A one-dimensional cluster A₃BC with contact forces

The real line holds three bosons A of mass 2, one particle B of mass 1 and one particle C of mass 1. H = Σpᵢ²/2mᵢ + Σgᵢⱼδ(xᵢ − xⱼ) over ten pairs (ħ = 1), where g(AA) = −2, g(AB) = −3, g(AC) = −1 and g(BC) = 2. Is A₃BC stable, and where is the bottom E of its spectrum?

Decimal bounds, including those on the margin of stability, are rounded outwards (lower ones down, upper ones up). Percentages come from the printed bounds.

A pair of reduced mass μ has the cusp exp(−κ|x|), with κ = −μg: κ(AA) = 2 × 1 = 2, κ(AB) = 3 × 2/3 = 2, κ(AC) = 1 × 2/3 = 2/3 and κ(BC) = −2 × 1/2 = −1. So A₂ is bound at −½ × 2 × 2 = −2, AB is bound at −½ × 2 × 3 = −3 and AC is bound at −½ × 2/3 × 1 = −1/3.

Hall–Post: the internal kinetic energy is the sum of the pairs' relative ones with weights (mᵢ + mⱼ)/8, and each weight divides that pair's energy. Dropping the BC repulsion leaves E ≥ −3 × 2/(1/2) − 3 × 3/(3/8) − 3 × (1/3)/(3/8) = −116/3 ≥ −38.6667.

Barta: E is at least the least Hψ/ψ of any positive ψ. The product ψ of the ten cusps cancels every δ, and decays in each gap at the rate a = Σκ of the pairs spanning it. With vᵢ = −∂ᵢ ln ψ/mᵢ, the ten orderings up to reflection have
ordering | a | v | Hψ/ψ = −Σ½mv² | probability, rounded to sum to 1
AAABC | 20/3, 28/3, 8, 1 | −10/3, −4/3, 2/3, 7, 1 | −115/3 | 0.1400
AAACB | 20/3, 28/3, 8, 5 | −10/3, −4/3, 2/3, 3, 5 | −91/3 | 0.0280
AABAC | 20/3, 28/3, 19/3, 1 | −10/3, −4/3, 3, 8/3, 1 | −25 | 0.1768
AABCA | 20/3, 28/3, 19/3, 20/3 | −10/3, −4/3, 3, −1/3, 10/3 | −257/9 | 0.0265
AACAB | 20/3, 28/3, 23/3, 5 | −10/3, −4/3, 5/3, 4/3, 5 | −257/9 | 0.0292
AACBA | 20/3, 28/3, 23/3, 20/3 | −10/3, −4/3, 5/3, 1, 10/3 | −233/9 | 0.0219
ABAAC | 20/3, 23/3, 19/3, 1 | −10/3, −1, 2/3, 8/3, 1 | −59/3 | 0.2152
ABACA | 20/3, 23/3, 19/3, 20/3 | −10/3, −1, 2/3, −1/3, 10/3 | −209/9 | 0.0323
ACAAB | 20/3, 19/3, 23/3, 5 | −10/3, 1/3, −2/3, 4/3, 5 | −233/9 | 0.0431
BAAAC | 5, 23/3, 19/3, 1 | −5, −4/3, 2/3, 8/3, 1 | −67/3 | 0.2870
The least value, in AAABC, proves E ≥ −115/3 ≥ −38.3334. The probabilities go as 1/Πa, and averaging with their unrounded values gives E ≤ −197473/7805 ≤ −25.3008.

The v need not be a gradient. Squaring ∂ᵢ + mᵢvᵢ proves E ≥ −max Σ½mv² whenever the separation speeds of two neighbours, before and after their exchange, add up to at least −2g: 4 for AA, 6 for AB, 2 for AC and −4 for BC. The optimum rounds to this, with v reversed and negated in mirror images.
ordering | v | Σ½mv²
AAABC | −3.01, −1.01, 0.99, 5.43, 0.61 | 25.9888
AAACB | −3.22, −1.22, 0.78, 3.25, 4.07 | 26.0289
AABAC | −3.36, −1.36, 1.7, 3.26, 1.26 | 26.0056
AABCA | −3.15, −1.15, 2.76, −0.73, 3.27 | 26.01315
AACAB | −3.19, −1.19, 1.61, 1.14, 4.86 | 25.99765
AACBA | −3.34, −1.34, 1.58, 1.07, 3.35 | 25.99435
ABAAC | −3.66, −1.96, 0.98, 2.98, 1.34 | 26.055
ABACA | −3.52, −1.32, 0.77, −0.15, 3.49 | 26.04585
ACAAB | −3.27, 0.12, −0.68, 1.32, 5.12 | 26.0121
BAAAC | −5.59, −1.29, 0.71, 2.71, 1.32 | 26.00755
In BAAAC, for instance, BA has 4.3 + 1.7 = 6 with ABAAC, AA has 2 × 2 = 4 and AC has −1.39 + 3.39 = 2 with BAACA. Hence E ≥ −26.055.

For an upper bound, let the rate in a gap depend freely on the two groups that it separates: a = 6.7 for A–A₂BC, 5.3 for B–A₃C, 1.1 for C–A₃B, 9 for A₂–ABC, 8.2 for AB–A₂C, 6.8 for AC–A₂B and 7 for BC–A₃.
ordering | probability | v | Σ½mv² | contacts Σga
AAABC | 0.1754 | −3.35, −1.15, 1, 5.9, 1.1 | 31.56 | −13.4 − 18 − 21 + 2.2 = −50.2
AAACB | 0.0364 | −3.35, −1.15, 1, 1.7, 5.3 | 29.04 | −13.4 − 18 − 7 + 10.6 = −27.8
AABAC | 0.1806 | −3.35, −1.15, 2.2, 2.85, 1.1 | 23.69 | −13.4 − 27 − 20.4 − 1.1 = −61.9
AABCA | 0.0296 | −3.35, −1.15, 2.2, 0.1, 3.35 | 26.19 | −13.4 − 27 + 13.6 − 6.7 = −33.5
AACAB | 0.0311 | −3.35, −1.15, 0.8, 1.45, 5.3 | 29.01 | −13.4 − 9 − 8.2 − 15.9 = −46.5
AACBA | 0.0246 | −3.35, −1.15, 0.8, 1.5, 3.35 | 25.21 | −13.4 − 9 + 16.4 − 20.1 = −26.1
ABAAC | 0.1982 | −3.35, −1.5, 0.7, 2.85, 1.1 | 21.57 | −20.1 − 24.6 − 13.6 − 1.1 = −59.4
ABACA | 0.0325 | −3.35, −1.5, 0.7, 0.1, 3.35 | 24.07 | −20.1 − 24.6 − 6.8 − 6.7 = −58.2
ACAAB | 0.0411 | −3.35, −0.1, −0.7, 1.45, 5.3 | 27.87 | −6.7 − 6.8 − 16.4 − 15.9 = −45.8
BAAAC | 0.2505 | −5.3, −1.45, 0.7, 2.85, 1.1 | 25.37 | −15.9 − 16.4 − 13.6 − 1.1 = −47
The unrounded entries give E ≤ −25.6714, and sums of 3, 8 and 24 such functions, with identical particles told apart and then symmetrized, give −25.7283, −25.7791 and −25.8050 (4.0 s).

Against E ≤ −25.8050, relative gaps are 50% for Hall–Post, 49% for Barta and 0.81% for the unrounded v, whose bound is −26.0131 (30 ms). Dropping the BC repulsion lowers that to −28.094. Uncertified, the optimum's multipliers (and the trial state) give probability 0.229 (0.235) to BAAAC, 0.220 (0.194) to AAABC and 0.175 (0.191) to ABAAC, the trial state's three likeliest orderings, while ⟨δ⟩ is 3.46 (3.49) for AA, 3.28 (3.23) for AB, 1.02 (0.99) for AC and 0.65 (0.73) for BC.

The same bound on the fragments gives thresholds of at least −25.2463 for C + A₃B, at least −11.0955 for AC + A₂B, at least −10.9044 for A + A₂BC, at least −10.6093 for B + A₃C, −8 for BC + A₃, at least −6.2034 for AB + A₂C and at least −5.0001 for A₂ + ABC. So A₃BC is stable, by at least 0.5587, or about 2.2% of |E|.